Proving Temple's hypothesis for ¹Σg⁺, ³Σu⁺ and ¹Σu⁺ in Li₂He₂⁸⁺ (line, R = 1 bohr)

Two electrons move in the continuum around fixed nuclei: Li(1), He(1), He(2) and Li(2) lie on a line in that order, with spacing R, where R = 1. In atomic units Ĥ = h₁ + h₂ + 1/r₁₂, with h = −∇²/2 − 3/r_Li(1) − 2/r_He(1) − 2/r_He(2) − 3/r_Li(2). Energies omit the nuclear repulsion, 4/1 + 2·6/1 + 2·6/2 + 9/3 = 25. The point group is D∞h, of whose rotations about the z axis only multiples of 45° are used to sort the states. In each of the sectors ¹Σg⁺ (totally symmetric), ³Σu⁺ (transforming like z) and ¹Σu⁺, the levels are E₀ ≤ E₁ ≤ …, with each multiplet counted once. How much repulsion must a bound on E₁ keep for Temple's inequality to bound E₀?

Bounds are rounded outwards (lower ones and ρ down, upper ones up). Gaps and widths come from the printed numbers, and the gaps are rounded up.

For a normalized ψ of K symmetrized correlated Gaussians, λ = ⟨Ĥ⟩ is an upper bound and r = (Ĥ − λ)ψ is the residual. If λ < ρ ≤ E₁, then (Ĥ − E₀)(Ĥ − ρ) ≥ 0, which gives Temple's E₀ ≥ λ − ‖r‖²/(ρ − λ). Even with half its kinetic energy, h is certified to stay above −16.6. So with T the electrons' kinetic energy and any s > 0, Ĥ + c ≥ (T + s)/2 for c = 33.2 + s/2. Dividing the product by Ĥ + c discounts the residual's short wavelengths, and gives the weighted bound E₀ ≥ λ − μ(ρ + c)/(ρ − λ) for a certified μ ≥ 2⟨r|(T + s)⁻¹|r⟩. Both norms are rounded up far enough to cover the rounding of λ.

The states of h below −2.35 are counted by the eigenvalues above 1 of its Birman–Schwinger kernel. Expanding that in 2024 Sturmians, with a bound on the rest, shows that eigenvalue number 27 is at most 0.987, so there are only 26: 6×σg + 4×σu + 3×πu + 2×πg + δg + δu + φu. Gaussian orbitals |i⟩ approximate those, and πg + πu + 2×σg + σu more allow for correlation. Bounds on their residuals prove h ≥ Σ eᵢ|i⟩⟨i| − 2.35(1 − P), where P projects on all 33. These are the main ones used below, with their radius about the centre of charge, their mean inverse distance from each kind of centre (which shows where they sit) and their e:

orbital | √⟨r²⟩ | ⟨1/r_Li(1)⟩ | ⟨1/r_He(1)⟩ | e
1σg | 1.16 | 1.17 | 1.32 | −9.159
1σu | 1.41 | 1.53 | 0.98 | −8.797
2σg | 1.26 | 1.28 | 1.25 | −7.655
2σu | 1.21 | 1.06 | 1.51 | −6.073
3σu | 2.2 | 0.65 | 0.54 | −3.724
4σg | 2.3 | 0.66 | 0.65 | −3.504

Without repulsion a configuration has its bare energy, the sum of its e. A state with an electron outside P is only known to lie above −9.159 − 2.35 = −11.509, a ceiling on every bound from these orbitals. Bazley's projection restores part of the repulsion: by Cauchy–Schwarz, 1/r₁₂ is at least the operator that is (Q r₁₂ Q)⁻¹ on a set Q of configurations and 0 elsewhere, so that replacement lowers every level. A bound is set either by an eigenvalue of the matrix inside Q or by something left outside. Q starts from the lowest two configurations. Each later step adds the lowest one outside if that holds the bound down, and otherwise the one that gains most at that step. The first few give a certificate: with their bare energies D on a diagonal and a rounded matrix M ≥ Q r₁₂ Q, completing squares in D + M⁻¹ − x leaves as many negative ones as there are eigenvalues below x. That is done with the exact M⁻¹ and shown rounded, without terms under 0.0005, and rounding M and x can leave it a little below the table's row for the same configurations. The conclusions use each table's last row, and not these short certificates. Each table also shows how far below λ the two bounds on E₀ fall with that ρ, rounded up.

¹Σg⁺ has 8·9/2 (σg⊗σg) + 5·6/2 (σu⊗σu) + 4·5/2 (πu⊗πu) + 3·4/2 (πg⊗πg) + 1·2/2 (δg⊗δg) + 1·2/2 (δu⊗δu) + 1·2/2 (φu⊗φu) = 70 configurations. With K = 256 (84 s), λ = −17.564210, ‖r‖² = 0.447, s = 5, c = 35.7 and μ = 9.52×10⁻⁶.

added to Q | its bare energy | ρ set by | ρ | ρ − λ | Temple gap | weighted gap
nothing |  | (1σu)² | −17.594 | −0.029790 | no bound | no bound
(1σg)² | −9.159 − 9.159 = −18.318 | (1σu)² | −17.594 | −0.029790 | no bound | no bound
(1σu)² | −8.797 − 8.797 = −17.594 | 1σg 2σg | −16.814 | 0.750210 | 0.596 | 0.000240
1σg 2σg | −9.159 − 7.655 = −16.814 | Q's matrix | −16.750 | 0.814210 | 0.549 | 0.000222
(2σg)² | −7.655 − 7.655 = −15.310 | Q's matrix | −16.696 | 0.868210 | 0.515 | 0.000209
(2σu)² | −6.073 − 6.073 = −12.146 | Q's matrix | −16.683 | 0.881210 | 0.508 | 0.000206
1σu 3σu | −8.797 − 3.724 = −12.521 | Q's matrix | −16.676 | 0.888210 | 0.504 | 0.000204
all 70 |  | Q's matrix | −16.624 | 0.940210 | 0.476 | 0.000194

In this order it takes two configurations to lift ρ above λ. For the first three, with x = −16.751:

rows of M | rows of M⁻¹, to four decimals | diagonal of D + M⁻¹ − x
1.445  −0.651  0.324 | 0.8398  0.3004  −0.0554 | −0.7272
−0.651  1.700  −0.651 | 0.3004  0.8252  0.3185 | −0.0178
0.324  −0.651  1.381 | −0.0554  0.3185  0.8873 | 0.8243

The quadratic form is about 0.824(v₃ − 0.067v₁ + 0.386v₂)² − 0.731(v₁ − 0.440v₂)² + 0.0008v₂². Outside Q nothing is below (2σg)² at −15.310, so E₁ ≥ −16.751, against the table's −16.750.

³Σu⁺ has 8·5 (σg⊗σu) + 4·3 (πu⊗πg) + 1·1 (δg⊗δu) = 53 configurations. With K = 256 (92 s), λ = −17.4700786, ‖r‖² = 0.356, s = 5, c = 35.7 and μ = 5.26×10⁻⁶.

added to Q | its bare energy | ρ set by | ρ | ρ − λ | Temple gap | weighted gap
nothing |  | 1σu 2σg | −16.452 | 1.0180786 | 0.350 | 0.0000995
1σg 1σu | −9.159 − 8.797 = −17.956 | 1σu 2σg | −16.452 | 1.0180786 | 0.350 | 0.0000995
1σu 2σg | −8.797 − 7.655 = −16.452 | Q's matrix | −15.894 | 1.5760786 | 0.226 | 0.0000662
2σg 2σu | −7.655 − 6.073 = −13.728 | Q's matrix | −15.851 | 1.6190786 | 0.220 | 0.0000645
1σg 2σu | −9.159 − 6.073 = −15.232 | Q's matrix | −15.844 | 1.6260786 | 0.219 | 0.0000643
2σu 4σg | −6.073 − 3.504 = −9.577 | Q's matrix | −15.840 | 1.6300786 | 0.219 | 0.0000641
2σg 3σu | −7.655 − 3.724 = −11.379 | Q's matrix | −15.838 | 1.6320786 | 0.219 | 0.0000641
all 53 |  | Q's matrix | −15.828 | 1.6420786 | 0.217 | 0.0000637

Dropping the repulsion already gives ρ > λ. For the first three, with x = −15.852:

rows of M | rows of M⁻¹, to four decimals | diagonal of D + M⁻¹ − x
2.252  −0.606  −0.046 | 0.4893  0.1639  0.0583 | −1.6147
−0.606  2.001  −0.538 | 0.1639  0.5958  0.1728 | −0.0042
−0.046  −0.538  1.899 | 0.0583  0.1728  0.5770 | 2.7010

The quadratic form is about 2.701(v₃ + 0.022v₁ + 0.064v₂)² − 1.616(v₁ − 0.099v₂)² + 0.0006v₂². Outside Q nothing is below 1σg 2σu at −15.232, so E₁ ≥ −15.852, against the table's −15.851.

¹Σu⁺ has 8·5 (σg⊗σu) + 4·3 (πu⊗πg) + 1·1 (δg⊗δu) = 53 configurations. With K = 256 (93 s), λ = −16.697585, ‖r‖² = 0.463, s = 10, c = 38.2 and μ = 1.14×10⁻⁵.

added to Q | its bare energy | ρ set by | ρ | ρ − λ | Temple gap | weighted gap
nothing |  | 1σu 2σg | −16.452 | 0.245585 | 1.89 | 0.001010
1σg 1σu | −9.159 − 8.797 = −17.956 | 1σu 2σg | −16.452 | 0.245585 | 1.89 | 0.001010
1σu 2σg | −8.797 − 7.655 = −16.452 | Q's matrix | −15.555 | 1.142585 | 0.406 | 0.000226
1σg 2σu | −9.159 − 6.073 = −15.232 | Q's matrix | −15.518 | 1.179585 | 0.393 | 0.000220
2σg 2σu | −7.655 − 6.073 = −13.728 | Q's matrix | −15.498 | 1.199585 | 0.386 | 0.000216
1σu 4σg | −8.797 − 3.504 = −12.301 | Q's matrix | −15.492 | 1.205585 | 0.385 | 0.000215
2σg 3σu | −7.655 − 3.724 = −11.379 | Q's matrix | −15.485 | 1.212585 | 0.382 | 0.000214
all 53 |  | Q's matrix | −15.446 | 1.251585 | 0.370 | 0.000208

Dropping the repulsion already gives ρ > λ. For the first three, with x = −15.519:

rows of M | rows of M⁻¹, to four decimals | diagonal of D + M⁻¹ − x
0.950  −0.315  0.188 | 1.1470  0.2570  −0.0462 | −1.2900
−0.315  1.301  −0.582 | 0.2570  0.9975  0.3724 | 0.0645
0.188  −0.582  1.429 | −0.0462  0.3724  0.8576 | 1.1446

The quadratic form is about −1.290(v₁ − 0.199v₂ + 0.036v₃)² + 1.146(v₃ + 0.317v₂)² + 0.0006v₂². Outside Q nothing is below 2σg 2σu at −13.728, so E₁ ≥ −15.519, against the table's −15.518.

Below, E₀ is enclosed by λ and the smallest gap. Separate Ritz calculations bound E₁ from above. The width of E₀'s enclosure is given relative to the ionization energy (the ion's ground energy, from a separate trial function, less this level's upper bound: −9.156 + 17.564 = 8.408 for ¹Σg⁺, −9.156 + 17.470 = 8.314 for ³Σu⁺, −9.156 + 16.697 = 7.541 for ¹Σu⁺).

sector | leading configurations of E₀ → E₁ (uncertified) | E₀ | width | E₁ | E₁ − E₀
¹Σg⁺ | (1σg)² (78%) → (1σu)² (64%) | [−17.564404, −17.564210] | 0.0023% | [−16.624, −16.531] | [0.940, 1.034]
³Σu⁺ | 1σg 1σu (98%) → 1σu 2σg (97%) | [−17.4701423, −17.4700786] | 0.00077% | [−15.828, −15.808] | [1.642, 1.663]
¹Σu⁺ | 1σg 1σu (89%) → 1σu 2σg (76%) | [−16.697793, −16.697585] | 0.0028% | [−15.446, −15.317] | [1.251, 1.381]

The lowest triplet is ³Σu⁺, as the same methods give ³Σg⁺ ≥ −16.146, ³Πu ≥ −13.747, ³Πg ≥ −13.447 and at least −12.120 in every other sector.